Model of an ion on a combination sideband and a blue sideband with a cross-Kerr term: which of two sectors lies lower

A doublet (σz = ±1, σ₊ = σ₋† = |↑⟩⟨↓|) couples to untruncated oscillators a and b. In units of a's quantum,
H = a†a + b†b + 0.1σz + 0.1a†a b†b + 0.25(abσ₊ + a†b†σ₋) + 0.4(a†σ₊ + aσ₋).
E₁ is the lowest energy among the states that H connects to |0,0,↓⟩ (no quanta in a, none in b), and E₂ the same for |1,0,↓⟩. Enclose E₂ − E₁.

Bounds are rounded outwards (lower ones down, upper ones up), and pivots are rounded down. Gaps come from the printed numbers.

First sector. abσ₊ annihilates |0,0,↓⟩, and a†σ₊ and a†b†σ₋ alternately generate |0,0,↓⟩, |1,0,↑⟩, |2,1,↓⟩, |3,1,↑⟩, |4,2,↓⟩, …. In this chain d(n) = ⟨n|H|n⟩ and β(n) = ⟨n−1|H|n⟩², counting sites from 0.
|2j,j,↓⟩: d(2j) = 2j + j − 0.1 + 0.1j(2j) = 0.2j² + 3j − 0.1, β(2j) = 0.0625j(2j).
|2j+1,j,↑⟩: d(2j+1) = (2j+1) + j + 0.1 + 0.1j(2j+1) = 0.2j² + 3.1j + 1.1, β(2j+1) = 0.16(2j+1).
Thus d = −0.1, 1.1, 3.1, 4.4, 6.7, 8.1, 10.7, 12.2, … and β = 0, 0.16, 0.125, 0.48, 0.5, 0.8, 1.125, 1.12, ….

Second sector. abσ₊ annihilates |1,0,↓⟩, and a†σ₊ and a†b†σ₋ alternately generate |1,0,↓⟩, |2,0,↑⟩, |3,1,↓⟩, |4,1,↑⟩, |5,2,↓⟩, ….
|2j+1,j,↓⟩: d(2j) = (2j+1) + j − 0.1 + 0.1j(2j+1) = 0.2j² + 3.1j + 0.9, β(2j) = 0.0625j(2j+1).
|2j+2,j,↑⟩: d(2j+1) = (2j+2) + j + 0.1 + 0.1j(2j+2) = 0.2j² + 3.2j + 2.1, β(2j+1) = 0.16(2j+2).
Thus d = 0.9, 2.1, 4.2, 5.5, 7.9, 9.3, 12, 13.5, … and β = 0, 0.32, 0.1875, 0.64, 0.625, 0.96, 1.3125, 1.28, ….

In the first sector, ψ = (20, −6, 1) has Σψ² = 437 and Σdψ² = −40 + 39.6 + 3.1 = 2.7, and the links subtract 2(120√0.16 + 6√0.125) ≥ 100.24, so ⟨H⟩ ≤ (2.7 − 100.24)/437 ≤ −0.223. For any weight q > 0, a link can lower the energy by at most qψ(n)² + (β/q)ψ(n−1)², by a completed square. So H ≥ diag R, with R(n) = d(n) − q(n) − β(n+1)/q(n+1) and q(0) = 0. In the second sector, q(2j) = 2j+1 and q(2j+1) = 2j+2 give, for n ≥ 1,
R(2j) = 0.2j² + 3.1j + 0.9 − (2j+1) − 0.16 = 0.2j² + 1.1j − 0.26,
R(2j+1) = 0.2j² + 3.2j + 2.1 − (2j+2) − 0.0625(j+1) = 0.2j² + 1.1375j + 0.0375.
Beyond site 3, R(n) ≥ R(4) = 2.74 ≥ x = 0.666, so there the pivots of H − x, eliminated inwards by p(n) = d(n) − x − β(n+1)/p(n+1), are at least q(n). From q(4) = 5, rounding down:
p(3): 4.834 − 0.625/5 → 4.709
p(2): 3.534 − 0.64/4.709 → 3.398
p(1): 1.434 − 0.1875/3.398 → 1.378
p(0): 0.234 − 0.32/1.378 → 0.001
All are positive, so E₂ ≥ 0.666 > −0.223 ≥ E₁.

Conversely, for E₂, ψ = (20, −8, 1) has Σψ² = 465 and Σdψ² = 360 + 134.4 + 4.2 = 498.6, and the links subtract 2(160√0.32 + 8√0.1875) ≥ 187.94, so ⟨H⟩ ≤ (498.6 − 187.94)/465 ≤ 0.669. For E₁, q(2j) = 1.25(2j) and q(2j+1) = 1.25(2j+1) give
R(2j) = 0.2j² + 3j − 0.1 − 1.25(2j) − 0.128 = 0.2j² + 0.5j − 0.228,
R(2j+1) = 0.2j² + 3.1j + 1.1 − 1.25(2j+1) − 0.05(j+1) = 0.2j² + 0.55j − 0.2.
Beyond site 3, R(n) ≥ R(4) = 1.572 ≥ x = −0.226, and from q(4) = 5:
p(3): 4.626 − 0.5/5 → 4.526
p(2): 3.326 − 0.48/4.526 → 3.219
p(1): 1.326 − 0.125/3.219 → 1.287
p(0): 0.126 − 0.16/1.287 → 0.001
Hence 0.889 ≤ E₂ − E₁ ≤ 0.669 + 0.226 = 0.895.

With more digits, and the two gaps' sum relative to the splitting of about 0.892:
last site kept | E₁ | E₂ | both gaps/splitting | decided | time
1 | [−0.2255, −0.2211] | [0.6665, 0.6754] | 0.015 | yes | 7 ms
2 | [−0.22448, −0.22434] | [0.66758, 0.66795] | 5.7e-4 | yes | 6 ms
3 | [−0.2244542, −0.2244516] | [0.6676372, 0.6676456] | 1.2e-5 | yes | 6 ms
So 0.892088 ≤ E₂ − E₁ ≤ 0.892100 from the last row, against 1 without the coupling. The last row's upper states have ⟨a†a⟩ ≈ 0.0904, ⟨b†b⟩ ≈ 0.00109 and ⟨σz⟩ ≈ −0.824, against ⟨a†a⟩ ≈ 1.15, ⟨b†b⟩ ≈ 0.00240 and ⟨σz⟩ ≈ −0.712 (uncertified).

With the couplings scaled by λ:
λ | E₂ − E₁
0.25 | [0.991, 0.992]
0.5 | [0.968, 0.969]
0.75 | [0.934, 0.935]
1 | [0.892, 0.893]
1.25 | [0.845, 0.846]
1.5 | [0.795, 0.796]
2 | [0.692, 0.693]